Freezing one spin at a time: a lower bound for a 10-site piece of the triangular lattice in the Hubbard model

The sites, with one orbital each, lie on a triangular grid:

 1   2   3   4   5
   6       7
     8   9
      10

The 13 nearest-neighbour bonds are 1–2–3–4–5, 8–9–10, 1–6, 2–6, 3–7, 4–7, 6–8, 7–9 and 8–10. The Hamiltonian is H = −t Σ hᵢⱼ + U Σ nᵢ↑nᵢ↓, where hᵢⱼ = Σσ (c†ᵢσ cⱼσ + h.c.) hops along a bond. Here t = 1 and U = 6, so energies are in units of t.

We bound E₀, the lowest energy of this finite lattice model with eight electrons, from below using only 10×10 matrices.

Bounds are rounded outwards (lower ones down, upper ones up), unless marked “about”. Gaps and percentages come from the printed numbers.

The one-electron levels are −2.763, −2, −1.879, −0.437, 0.347, 0.483, 1, 1.532, 1.716 and 2, so eight free electrons close a shell below a gap of 0.784. Minimizing the one-body part and the interaction separately gives about −14.16. From above, the best determinant found, which breaks spin symmetry with |n↑ − n↓| up to 0.94, gives −6.412 and a Lanczos vector of spin 0 over 44,100 determinants gives E₀ ≤ −8.453, a correlation energy of 2.041.

Every multiplet has a state with four electrons of each spin. Write H = H↑ + H↓, where H↑ has the up spins' one-body terms and half of the interaction. The down electrons don't move in H↑ (a Falicov–Kimball model), so its minimum is found by freezing them on four sites, raising those by 3, and filling the lowest four levels. H↓ has the same minimum. There are 210 patterns, in 110 symmetry classes, and all were bounded in interval arithmetic in <0.01 s. These are the lowest eight and the highest two. A bond is cut if just one of its ends holds a frozen electron.

frozen on | equivalent patterns | bonds cut | moving electrons there | energy ≥
{1, 3, 5, 10} | 2 | 8 | 0.34 | −4.6906
{1, 3, 6, 10} | 2 | 8 | 0.43 | −4.6549
{1, 2, 7, 10} | 2 | 8 | 0.42 | −4.6287
{1, 2, 3, 10} | 2 | 6 | 0.41 | −4.5940
{1, 3, 4, 10} | 2 | 8 | 0.43 | −4.5916
{1, 4, 6, 10} | 2 | 8 | 0.42 | −4.5737
{1, 5, 7, 9} | 2 | 7 | 0.34 | −4.5679
{1, 2, 4, 10} | 2 | 8 | 0.42 | −4.5669
{3, 4, 6, 7} | 2 | 6 | 0.61 | −3.6843
{3, 4, 5, 7} | 1 | 2 | 0.52 | −3.5605

With {1, 3, 5, 10} frozen, the filled levels are −2.276, −1.551, −1.166 and 0.302, and the next is 1.058. Before rounding, the filled levels add up to the table's first energy, so E₀ ≥ 2×(−4.6906) = −9.3812. That closes 84% of the distance from −14.16 to the upper bound and leaves 45% of the correlation energy.

Nothing yet makes the frozen and the moving electrons share one density, as the two spins do at Sᶻ = 0 in any multiplet. Adding Σ wᵢ(nᵢ↑ − nᵢ↓) to H↑ and subtracting it from H↓ leaves H unchanged, and keeps the halves mirror images. A moving electron now pays wᵢ and a frozen one −wᵢ. The table gives mean densities per spin and site for the pattern above, each rounded on its own, and tuned values of w, with w₁ = 0.

equivalent sites | frozen | moving | trial state | w
1, 10 | 1 | 0.08 | 0.37 | 0
2, 9 | 0 | 0.63 | 0.38 | 0.09
3, 7 | 1/2 | 0.32 | 0.40 | 0.09
4 | 0 | 0.74 | 0.46 | 0.12
5 | 1 | 0.06 | 0.49 | 0.05
6, 8 | 0 | 0.56 | 0.38 | 0.08

lowest patterns now | bonds cut | filled levels' sum ≥ | Σw over the pattern | energy ≥
{1, 3, 6, 10} | 8 | −4.3305 | 0.17 | −4.5005
{1, 3, 4, 10} | 8 | −4.2888 | 0.21 | −4.4988
{1, 2, 3, 8} | 7 | −4.2381 | 0.26 | −4.4981
{2, 3, 6, 8} | 6 | −4.1566 | 0.34 | −4.4966
{1, 5, 7, 9} | 7 | −4.2659 | 0.23 | −4.4959
{1, 2, 7, 9} | 7 | −4.2256 | 0.27 | −4.4956

So E₀ ≥ 2×(−4.5005) = −9.0010, and the gap shrinks by 41%, to 27% of the correlation energy. For other U and electron numbers N the same steps give:

U | N | a lowest pattern at w = 0 | bonds cut | E₀ ≥ | with tuned w | E₀ ≤ (determinant)
−4 | 8 | {2, 5, 7, 8} | 10 | −23.784 | −23.505 | −21.606
0.5 | 8 | {1, 2, 8, 10} | 6 | −13.508 | −13.363 | −13.315
2 | 8 | {1, 3, 6, 10} | 8 | −11.884 | −11.497 | −10.822
4 | 8 | {1, 3, 6, 10} | 8 | −10.347 | −9.946 | −8.029
8 | 8 | {1, 3, 5, 10} | 8 | −8.812 | −8.383 | −5.549
16 | 8 | {1, 3, 5, 10} | 8 | −7.677 | −7.247 | −4.320
6 | 2 | {5} | 1 | −5.491 | −5.253 | −4.959
6 | 4 | {1, 5} | 3 | −9.159 | −8.937 | −7.583
6 | 6 | {1, 5, 10} | 5 | −11.248 | −10.306 | −8.042
6 | 10 | {1, 3, 4, 8, 9} | 10 | −5.748 | −5.559 | −3.330
6 | 12 | {1, 2, 3, 4, 6, 7} | 3 | 2.656 | 3.321 | 5.946
6 | 14 | {2, 3, 4, 6, 7, 8, 9} | 5 | 14.678 | 15.285 | 16.764